The monomer–dimer gas on the checkerboard lattice with two types of bond

The infinite checkerboard lattice has sites A and B in each cell (r₁,r₂). With a bare letter meaning cell 0, the bonds of type 1 are the translates of A–A(1,0), A–B, A–B(1,0), A–B(0,−1) and A–B(1,−1); those of type 2 are the translates of B–B(0,1). Dimers cover bonds, no two sharing a site, with activity 3z on type 1 and z on type 2, where z = 1/4. Bound the pressure p = lim (ln Z)/N per site.

Bounds are rounded outwards (lower ones down, upper ones up). Gaps and percentages come from the printed numbers.

By Heilmann–Lieb the matching polynomial's roots are real, with squares x ≤ 4×15 = 60, as a path continues along bonds of total weight at most 15. So p is the mean of g(x) = ½ ln(1 + (1/4)x), whose derivatives alternate in sign. By Godsil, ⟨xᵏ⟩ counts closed walks of length 2k on the tree of self-avoiding paths, each outward step weighted by its activity over z.

From A, the paths of 1, 2, … steps weigh 18, 222, 2742, 33018, 391794, and the closed walks of 2, 4, … steps 18, 18² + 2×3×15 + 4×3×11 = 546, 18³ + 2×18×222 + 2×3×15² + 4×3×11² + 2742 = 19368, then 742146 and 29785296.
From B, the paths of 1, 2, … steps weigh 14, 206, 2474, 29690, 355526, and the closed walks of 2, 4, … steps 14, 14² + 4×3×15 + 2×13 = 402, 14³ + 2×14×206 + 4×3×15² + 2×13² + 2474 = 14024, then 534082 and 21379536.
With four rings of 3 bonds per cell, of total weight 72, the mean first departs from that on the tree of all non-reversing paths at k = 3: 16912 − 6×72/2 = 16696.

For k = 0, 1, …, the moments mₖ = ⟨xᵏ⟩ begin 1, 16, 474, 16696, 638114, 25582416, 1058406024, 44776055760. The means of (60 − x)xᵏ begin 44, 486, 11744, 363646, 12704424, 476538936.

A Gauss, Radau or Lobatto rule replaces the spectrum by a few weighted nodes with the same moments up to order K, fixing none, one or both ends of x's range as nodes. The others are the roots of a polynomial that is orthogonal under the weight which vanishes at those ends. The rule integrates a Hermite interpolant of g, whose remainder has one sign, so rules with a node at 0 give lower bounds and the others upper bounds.
K = 1: Lobatto gives (11/15) g(0) + (4/15) g(60), so p ≥ 0.369.
   Gauss gives g(16), so p ≤ 0.805.
K = 2: Radau gives (109/237) g(0) + (128/237) g(237/8), so p ≥ 0.574.
   Radau gives (968/1077) g(243/22) + (109/1077) g(60) ≈ 0.5954 + 0.1403, so p ≤ 0.736.
K = 3: Lobatto gives 0.3981 g(0) + 0.56123 g(5872/243) + 0.040633 g(60) ≈ 0 + 0.548 + 0.056, so p ≥ 0.604.
   Gauss, from the roots of 109x² − 4556x + 21230, gives 0.6575 g(5.343) + 0.3425 g(36.46) ≈ 0.2789 + 0.3963, so p ≤ 0.676.
K = 4: Radau, from the roots of 193x² − 10436x + 107771, gives 0.2995 g(0) + 0.4621 g(13.90) + 0.2384 g(40.17) ≈ 0 + 0.346 + 0.286, so p ≥ 0.632.
   Radau, from the roots of 14027x² − 514642x + 1940521, gives 0.5994 g(4.267) + 0.3841 g(32.42) + 0.01647 g(60) ≈ 0.218 + 0.424 + 0.023, so p ≤ 0.665.
K = 5: Lobatto, from the roots of x² − 49.05x + 437.1, gives 0.2721 g(0) + 0.44205 g(11.70) + 0.27915 g(37.35) + 0.0066836 g(60) ≈ 0 + 0.302 + 0.326 + 0.009, so p ≥ 0.637.
   Gauss, from the roots of 355047x³ − 23569204x² + 380953949x − 851325200, gives 0.48285 g(2.6527) + 0.34192 g(21.307) + 0.17523 g(42.424) ≈ 0.123 + 0.315 + 0.215, so p ≤ 0.653.

Gaps are relative to the last row's midpoint, p ≈ 0.647, and K = 9 is skipped.
K | p ≥ | p ≤ | gap/p
6 | 0.6433 | 0.6509 | 1.2%
7 | 0.6444 | 0.6482 | 0.59%
8 | 0.6457 | 0.6477 | 0.31%
10 | 0.64637 | 0.64687 | 0.077%
These rules and 10 exact moments took 0.6 s. The Mayer series begins 2 − 237/32 + 2087/48 − 319057/1024 ≈ −273.5, with growing terms. At K = 8, knowing only x ≤ 120 gives p ≤ 0.6480, and having no ceiling p ≤ 0.6482, which multiply the gap by 1.2 and 1.3.

The covered share of the sites is ρ = ⟨zx/(1 + zx)⟩. Its derivatives in x alternate too, and the rules without the top node are Padé approximants. These are the first few.
ρ ≤ 16z/(1 + 16z) = 0.8000
ρ ≥ 128z/(8 + 237z) ≥ 0.4758
ρ ≤ (1744z + 21230z²)/(109 + 4556z + 21230z²) ≤ 0.6847
ρ ≥ (3088z + 75494z²)/(193 + 10436z + 107771z²) ≥ 0.5756
K = 10 gives 0.6169 ≤ ρ ≤ 0.6200. The Bethe approximation, which ignores rings, gives p ≈ 0.6489, and that lies 0.31% of p above the upper bound.